An expectation value from energy bounds for a quartic potential in three dimensions

(a) A particle in three dimensions has H = −∇² + V with V = r⁴/4 + 2r² − 2r (ħ²/2m = 1). E₀ is its lowest energy with angular momentum ℓ = 2. Enclose ⟨r²⟩₀, the average in the eigenstate of energy E₀.
(b) As in (a), with V = 2r⁴ + 2r² − 2r.
(c) As in (a), with V = 9r⁴ + 2r² − 2r.

Bounds are rounded outwards (lower ones down, upper ones up). Gaps and percentages come from the rounded numbers as printed.

(a) Writing ψ = r²Yf(r), with Y a spherical harmonic, makes f a radial function in 7 dimensions, with ∇²f = f″ + 6f′/r and weight r⁶.

If H + λO ≥ e, then E₀ + λ⟨O⟩₀ ≥ e. With an upper bound on E₀, each sign of λ bounds ⟨O⟩₀ from one side. Here O = r². The state f = e^(−a²r²/2) has ⟨rⁿ⁺²⟩/⟨rⁿ⟩ = (n + 7)/(2a²) and ⟨r⟩ = 16/(5√π·a), and kinetic energy 7a²/2. So ⟨H⟩ = 7a²/2 + 63/(16a⁴) + 7/a² − 32/(5√π·a), which has a minimum near a = 1.28, and a = 21/16 gives E₀ ≤ 3087/512 + 4096/3087 + 256/63 − 512/(105√π) < 8.669. That decimal is used below.

For real W(r), integrating ‖f′ + Wf‖² by parts gives H = A†A + U, with A = d/dr + W and U = V + div W − W², where div W = W′ + 6W/r (it is enough to treat f that vanish near r = 0). As A†A ≥ 0, H ≥ inf U, and a number lies under U if the difference can be written with no negative term.

With λ = 1/2, V becomes r⁴/4 + 5r²/2 − 2r. For W = 19r²/80 + 11r/8,
  div W = 19r/10 + 77/8 and W² = 361r⁴/6400 + 209r³/320 + 121r²/64
  U = 1239r⁴/6400 − 209r³/320 + 39r²/64 − r/10 + 77/8
  U − 1923/200 = (r − 8/5)²[(1225/16384)(r − 8/35)² + 48671r²/409600] + 71r³/128000 + 79r²/160000 ≥ 0
so H + (1/2)O ≥ 1923/200 > 9.61. Hence ⟨O⟩₀ ≥ (1923/200 − 8.669)/(1/2) = 473/250 > 1.89.

With λ = −1/2, V becomes r⁴/4 + 3r²/2 − 2r. For W = 4r²/15 + 16r/15,
  div W = 32r/15 + 112/15 and W² = 16r⁴/225 + 128r³/225 + 256r²/225
  U = 161r⁴/900 − 128r³/225 + 163r²/450 + 2r/15 + 112/15
  U − 223/30 = r(r − 7/4)²(161r/900 + 103/1800) + (211/14400)(r − 3/2)² + 59r/28800 + 7/19200 ≥ 0
so H − (1/2)O ≥ 223/30 > 7.43. Hence ⟨O⟩₀ ≤ (223/30 − 8.669)/(−1/2) = 3707/1500 < 2.48.

So 1.89 ≤ ⟨r²⟩₀ ≤ 2.48, a gap of 55% of the observable's standard deviation (1.07). Numerically (uncertified) ⟨r²⟩₀ ≈ 2.143. On the same scale the lower bound misses it by 24%, and the upper by 31%.

(b) The state f = e^(−a²r²/2) has ⟨rⁿ⁺²⟩/⟨rⁿ⟩ = (n + 7)/(2a²) and ⟨r⟩ = 16/(5√π·a), and kinetic energy 7a²/2. So ⟨H⟩ = 7a²/2 + 63/(2a⁴) + 7/a² − 32/(5√π·a), which has a minimum near a = 1.66, and a = 5/3 gives E₀ ≤ 175/18 + 5103/1250 + 63/25 − 96/(25√π) < 14.159. That decimal is used below.

With λ = 3/2, V becomes 2r⁴ + 7r²/2 − 2r. For W = 11r²/20 + 9r/4,
  div W = 22r/5 + 63/4 and W² = 121r⁴/400 + 99r³/40 + 81r²/16
  U = 679r⁴/400 − 99r³/40 − 25r²/16 + 12r/5 + 63/4
  U − 31889/2048 = (r − 5/4)²(679r²/400 + 283r/160 + 537/6400) + (197/1600)(r − 5/8)² ≥ 0
so H + (3/2)O ≥ 31889/2048 > 15.570. Hence ⟨O⟩₀ ≥ (31889/2048 − 14.159)/(3/2) > 0.941.

With λ = −3/2, V becomes 2r⁴ + r²/2 − 2r. For W = 7r²/5 + 9/10,
  div W = 56r/5 + 27/(5r) and W² = 49r⁴/25 + 63r²/25 + 81/100
  U = r⁴/25 − 101r²/50 + 46r/5 − 81/100 + 27/(5r)
  r(U − 59/5) = r⁵/25 − 101r³/50 + 46r²/5 − 1261r/100 + 27/5 = (r − 1)²[(r − 4)²(r/25 + 2079/6400) + 481r²/6400 + 47r/800] + (49/400)(r − 9/7)² ≥ 0
so H − (3/2)O ≥ 59/5 = 11.8. Hence ⟨O⟩₀ ≤ (59/5 − 14.159)/(−3/2) = 2359/1500 < 1.573.

So 0.941 ≤ ⟨r²⟩₀ ≤ 1.573, a gap of 101% of the observable's standard deviation (0.628). Numerically (uncertified) ⟨r²⟩₀ ≈ 1.2824. On the same scale the lower bound misses it by 54%, and the upper by 46%.

(c) The state f = e^(−a²r²/2) has ⟨rⁿ⁺²⟩/⟨rⁿ⟩ = (n + 7)/(2a²) and ⟨r⟩ = 16/(5√π·a), and kinetic energy 7a²/2. So ⟨H⟩ = 7a²/2 + 567/(4a⁴) + 7/a² − 32/(5√π·a), which has a minimum near a = 2.10, and a = 21/10 gives E₀ ≤ 3087/200 + 2500/343 + 100/63 − 64/(21√π) < 22.60. That decimal is used below.

With λ = 4, V becomes 9r⁴ + 6r² − 2r. For W = r² + 29r/8,
  div W = 8r + 203/8 and W² = r⁴ + 29r³/4 + 841r²/64
  U = 8r⁴ − 29r³/4 − 457r²/64 + 6r + 203/8
  U − 199/8 = 8r⁴ − 29r³/4 − 457r²/64 + 6r + 1/2 = r(r − 19/20)²(8r + 159/20) + (1191/1600)(r − 4/5)² + 129r/8000 + 59/2500 ≥ 0
so H + 4O ≥ 199/8 = 24.875. Hence ⟨O⟩₀ ≥ (199/8 − 22.6)/4 = 91/160 > 0.568.

With λ = −4, V becomes 9r⁴ − 2r² − 2r. For W = 73r²/25 + 26/25,
  div W = 584r/25 + 156/(25r) and W² = 5329r⁴/625 + 3796r²/625 + 676/625
  U = 296r⁴/625 − 5046r²/625 + 534r/25 − 676/625 + 156/(25r)
  r(U − 94/5) = 296r⁵/625 − 5046r³/625 + 534r²/25 − 12426r/625 + 156/25 = (r − 5/6)²[(r − 2)²(296r/625 + 1404/625) + 164r²/375 + 8r/1875] + 248r²/16875 + 268r/16875 ≥ 0
so H − 4O ≥ 94/5 = 18.8. Hence ⟨O⟩₀ ≤ (94/5 − 22.6)/(−4) = 19/20 = 0.95.

So 0.568 ≤ ⟨r²⟩₀ ≤ 0.950, a gap of 97% of the observable's standard deviation (0.394). Numerically (uncertified) ⟨r²⟩₀ ≈ 0.8081. On the same scale the lower bound misses it by 61%, and the upper by 36%.